Partition function of an Ising antiferromagnet on a 3×3 torus

Spins σ = ±1 on sites a to i have H = −ΣJσσ′ over 18 bonds.
J = −1: ab, ac, ad, ag, bc, be, bh, ci, de, df, dg, ef, eh, gh, gi, hi
J = −2: cf, fi
Bound ln Z at kT = 2.

Bounds are rounded outwards (lower ones down, upper ones up), and the gaps between them come from the printed numbers.

As a trial state, keep only the tree ab, bc, cf, dg, ef, eh, fi, gi. Correlations multiply along it, with t₁ = tanh(1/2) = 0.4621 and t₂ = tanh(1) = 0.7616, so the other bonds' J⟨σσ⟩ are: ac via b, −t₁²; ad via bcfig, −t₁⁴t₂²; ag via bcfi, t₁³t₂²; be via cf, t₁²t₂; bh via cfe, −t₁³t₂; ci via f, −t₂²; de via gif, −t₁³t₂; df via gi, t₁²t₂; gh via ife, −t₁³t₂; hi via ef, t₁²t₂. Gibbs–Bogoliubov adds (−t₁² − t₂² + 3t₁²t₂ − 3t₁³t₂ + t₁³t₂² − t₁⁴t₂²)/T to 9 ln 2 + 6 ln cosh(1/2) + 2 ln cosh(1), so ln Z ≥ 7.576. Retuning the tree's correlations gives 7.629, with ab moving most, to −0.30.

If a random tree contains each bond with probability ρ, then H is the mean of tree models with couplings J/ρ, and convexity bounds ln Z from above. With the three trees
ab, ag, cf, de, eh, fi, gh, hi
ac, ad, bc, cf, ci, ef, gi, hi
ag, be, bh, cf, df, dg, fi, gh
equally likely, ln Z ≤ 9 ln 2 + 5 ln cosh(3/2) + 2 ln cosh(3/4) + ln cosh(1) ≤ 11.466. Weighting all spanning trees by Π|J| makes ρ = |J| times the effective resistance: 4/11 on ci; 37/90 on df, ef; about 0.42 on ac, bc, gi, hi; 287/660 on ad, be, dg, eh; 29/66 on ag, bh; 4/9 on ab, de, gh; 32/55 on cf, fi. The unrounded values give 11.362.

Any n sites can hold Σρ ≤ n − 1, and within that limit the best ρ evens out |J|/ρ. The densest part is the whole graph, with Σ|J| = 20 for eight tree bonds. So ln Z ≤ 9 ln 2 + 8 ln cosh(5/4) ≤ 11.325, whatever the signs.

Splitting Z by the relative signs of some spins merges them into one, which feels the sum of their fields. Each line bounds one branch's ln Z with its own best ρ, after any constant ΣJσσ′/T among the merged spins.
c = i: field −a − b − 4f − g − h; −1/2 + 8 ln 2 + ln cosh(2) + 6 ln cosh(5/4) ≤ 10.185
c = −i: field −a − b + g + h; 1/2 + 8 ln 2 + 6 ln cosh(13/12) + ln cosh(1) ≤ 9.471
c = i = a: field −2b − d − 4f − 2g − h; −1 + 7 ln 2 + ln cosh(2) + 5 ln cosh(7/5) ≤ 9.007
c = i = −a: field d − 4f − h; 7 ln 2 + ln cosh(2) + 5 ln cosh(1) ≤ 8.346
c = −i = a: field −2b − d + h; 7 ln 2 + 6 ln cosh(1) ≤ 7.455
c = −i = −a: field d + 2g + h; 1 + 7 ln 2 + 6 ln cosh(1) ≤ 8.455
c = i = a = g: field −2b − 2d − 4f − 2h; −2 + 6 ln 2 + ln cosh(2) + 4 ln cosh(3/2) ≤ 6.9057
c = i = a = −g: field −2b − 4f; 6 ln 2 + ln cosh(2) + 4 ln cosh(1) ≤ 7.2191
c = i = −a = g: field −4f − 2h; 6 ln 2 + ln cosh(2) + 4 ln cosh(1) ≤ 7.2191
c = i = −a = −g: field 2d − 4f; 6 ln 2 + ln cosh(2) + ln cosh(3/2) + ln cosh(1) + 2 ln cosh(3/4) ≤ 7.2897
c = −i = a = g: field −2b − 2d; 6 ln 2 + 5 ln cosh(1) ≤ 6.3278
c = −i = a = −g: field −2b + 2h; 6 ln 2 + 2 ln cosh(5/4) + ln cosh(1) + 2 ln cosh(3/4) ≤ 6.3807
c = −i = −a = g: field 0; 2 + 6 ln 2 + 4 ln cosh(3/4) ≤ 7.1920
c = −i = −a = −g: field 2d + 2h; 6 ln 2 + 5 ln cosh(1) ≤ 6.3278
The table sums Z over these branches and those of further splits, giving each its own retuned tree for the lower bound. The spins are picked greedily for the upper bound, in an untimed search. Gaps are relative to ln Z − 9 ln 2, which by enumeration is 2.017.
spins merged | ln Z ≥ | ln Z ≤ | gap | time
ci | 7.726 | 10.584 | 142% | 0.1 s
cia | 7.966 | 9.842 | 93% | 0.1 s
ciag | 8.096 | 9.016 | 46% | 0.2 s
ciage | 8.170 | 8.884 | 35% | 0.4 s
ciageb | 8.223 | 8.543 | 16% | 0.5 s

Of six rings of 3 bonds, all are frustrated; of nine rings of 4 bonds, none is frustrated. Enumeration gives the levels −8 (×34), −6 (×68), −4 (×40), −2 (×80), … and ln Z = 8.255. Bethe's choice ρ = 1 gives 9.028, which the bounds already show to be too high. At other temperatures, without branching, ln Z is bounded as follows.
T | tree ≥ | exact | reweighted ≤
8 | 6.33 | 6.41 | 6.63
4 | 6.62 | 6.86 | 7.71
1 | 10.69 | 11.79 | 20.75
1/2 | 18.16 | 19.56 | 40.70